Cutting a C₁₇H₁₃ radical with three hexagons into fragments: lower bounds in the Hubbard model

The molecule is C₁₇H₁₃, with the SMILES [CH2]C(=C)c1cc2ccccc2c2ccccc12. Its 17 carbons, numbered in that order, have one π orbital each, and the 19 bonds are 1–2–3, 4–5–…–17, 2–4, 4–17, 6–11 and 12–17. The Hamiltonian is H = −t Σ hᵢⱼ + U Σ nᵢ↑nᵢ↓, where hᵢⱼ = Σσ (c†ᵢσ cⱼσ + h.c.) hops along a bond. Here t = 1 and U = 3, so energies are in units of t.

We bound E₀, the lowest energy of this finite lattice model with 17 π electrons, using interacting pieces of at most six atoms.

Bounds are rounded outwards (lower ones down, upper ones up), unless marked “about”. Gaps and percentages come from the printed numbers.

From above, the best determinant found gives −11.049 and a matrix-product state of bond dimension 200 gives E₀ ≤ −12.808, with a hopping energy of −20.1. For a lower bound, put xᵢ = nᵢ − 1 and qᵢ = xᵢ²/2. Since Σxᵢ = 0, the on-site terms equal 3Σqᵢ. If H is cut into pieces, E₀ is at least the sum of their lowest eigenvalues, each taken over all electron numbers N and spins S (Anderson's bound).

Start with the hexagons with linking pieces. A linking piece is a bond that those rings miss, with its neighbours if that makes at most six. Each term is shared equally among those of the four pieces that contain it.

piece | how many | N, S | energy ≥
−(h₁₂ + h₂₃ + h₂₄) − (1/2)(h₄₅ + h₄,₁₇) + 3(q₁ + q₂ + q₃) + (3/2)(q₄ + q₅) + q₁₇ | 1 | 6, 0 | −2.722
−(1/2)(h₄₅ + h₄,₁₇ + h₆,₁₁ + h₁₂,₁₇) − (h₅₆ + h₁₁,₁₂) + (3/2)(q₄ + q₅ + q₆ + q₁₁ + q₁₂) + q₁₇ | 1 | 6, 0 | −3.800
−(h₆₇ + h₇₈ + h₈₉ + h₉,₁₀ + h₁₀,₁₁) − (1/2)h₆,₁₁ + (3/2)(q₆ + q₁₁) + 3(q₇ + q₈ + q₉ + q₁₀) | 1 | 6, 0 | −4.374
−(h₁₂,₁₃ + h₁₃,₁₄ + h₁₄,₁₅ + h₁₅,₁₆ + h₁₆,₁₇) − (1/2)h₁₂,₁₇ + (3/2)q₁₂ + 3(q₁₃ + q₁₄ + q₁₅ + q₁₆) + q₁₇ | 1 | 6, 0 | −4.458

So E₀ ≥ −2.722 − 3.800 − 4.374 − 4.458 = −15.354. The pieces' ground states disagree: ⟨h₄,₁₇⟩ is 1.15 in {1, 2, 3, 4, 5, 17} but 1.55 in {4, 5, 6, 11, 12, 17} (the symmetry-averaged trial state has 0.84), and ⟨q₅⟩ is 0.067 in {1, 2, 3, 4, 5, 17} but 0.179 in {4, 5, 6, 11, 12, 17} (the trial state has 0.141). Moving a little of a term to the piece where it contributes the higher energy raises the sum.

The next table tunes the shares, then adds a free-electron piece that spans the whole graph (its minimum is −Σ|one-electron levels|), and then lets overlapping pieces trade terms Sᵢ·Sⱼ, xᵢxⱼ and longer hops that cancel in the sum. A piece that lies inside a larger one is dropped.

pieces | how many | atoms in each | equal | tuned | free piece | trades | gap/hopping energy | seconds
bonds | 19 | 2 | −27.42 | −27.34 | −19.67 | −19.67 | 34% | 1.8
stars (an atom and its neighbours) | 15 | 3–4 | −16.49 | −14.85 | −14.85 | −14.81 | 10% | 5.1
connected triples | 27 | 3 | −18.41 | −17.18 | −16.30 | −16.26 | 17% | 7.6
hexagons with linking pieces | 4 | 6 | −15.36 | −15.10 | −14.68 | −14.52 | 8.5% | 12
connected sets of four | 44 | 4 | −18.57 | −14.63 | −14.63 | −14.11 | 6.5% | 52
bonds with all their neighbours | 17 | 4–6 | −16.46 | −14.39 | −14.39 | −13.72 | 4.5% | 55

For the bonds with all their neighbours, the three steps remove 57%, 0% and 18% of the equal shares' gap. The connected sets of four end above the hexagons with linking pieces, although the latter have up to six atoms. Without the free piece, the tuned bonds do worse than simply dropping U, which gives about −22.65.

Here is a whole certificate on the hexagons with linking pieces, with the shares from the column “trades” rounded. A piece's slack is its mean in the trial state less its bound.

piece | copies | N, S | energy ≥ | slack
−(h₁₂ + h₂₃ + h₂₄) − 0.05(h₁,₁₇ + h₃,₁₇) − 0.45h₄₅ − 0.4h₄,₁₇ + 3(q₁ + q₂ + q₃) + 2.75q₄ + 0.2q₅ + 0.45q₁₇ + 0.2x₄x₅ + 0.6x₄x₁₇ + 0.1x₅x₁₇ + 0.3S₄·S₅ + 0.4S₄·S₁₇ + 0.65S₅·S₁₇ | 1 | 5, 1/2 or 7, 1/2 | −2.673 | 0.151
−0.55h₄₅ − 0.1(h₄,₁₁ + h₆,₁₇) − 0.35(h₄,₁₇ + h₆,₁₁ + h₁₁,₁₂) − 0.7h₅₆ − 0.2h₁₂,₁₇ + 0.25q₄ + 2.8q₅ + 1.6q₆ + 1.3q₁₁ + 1.15q₁₂ + 0.75q₁₇ − 0.2x₄x₅ − 0.6x₄x₁₇ − 0.1x₅x₁₇ − 0.05x₆x₁₁ − 0.3S₄·S₅ − 0.4S₄·S₁₇ − 0.65S₅·S₁₇ + 0.1S₆·S₁₁ | 1 | 6, 0 | −1.524 | 0.520
−0.65h₆₇ − 0.1(h₆₉ + h₈,₁₁) − 0.25h₆,₁₁ − (h₇₈ + h₈₉ + h₉,₁₀) − 0.7h₁₀,₁₁ + 1.4q₆ + 3(q₇ + q₈ + q₉ + q₁₀) + 1.7q₁₁ + 0.05x₆x₁₁ − 0.1S₆·S₁₁ | 1 | 6, 0 | −3.130 | 0.254
−0.7(h₁₂,₁₃ + h₁₆,₁₇) − 0.1(h₁₂,₁₅ + h₁₄,₁₇) − 0.35h₁₂,₁₇ − 0.95h₁₃,₁₄ − (h₁₄,₁₅ + h₁₅,₁₆) + 1.85q₁₂ + 3(q₁₃ + q₁₄ + q₁₅ + q₁₆) + 1.8q₁₇ | 1 | 6, 0 | −3.185 | 0.285
0.05(h₁,₁₇ + h₃,₁₇) + 0.1(h₄,₁₁ + h₆₉ + h₆,₁₇ + h₈,₁₁ + h₁₂,₁₅ + h₁₄,₁₇) − 0.25h₄,₁₇ − 0.3(h₅₆ + h₁₀,₁₁ + h₁₂,₁₃ + h₁₆,₁₇) − 0.35h₆₇ − 0.4h₆,₁₁ − 0.65h₁₁,₁₂ − 0.45h₁₂,₁₇ − 0.05h₁₃,₁₄ | 1 | free | −4.028 | 0.521

So E₀ ≥ −2.673 − 1.524 − 3.130 − 3.185 − 4.028 = −14.540. The slacks add up to 1.731, which is this certificate's gap up to rounding, and 30% of that lies in the free piece. The best entry in the table of all the cuts gives −13.72 ≤ E₀ ≤ −12.808.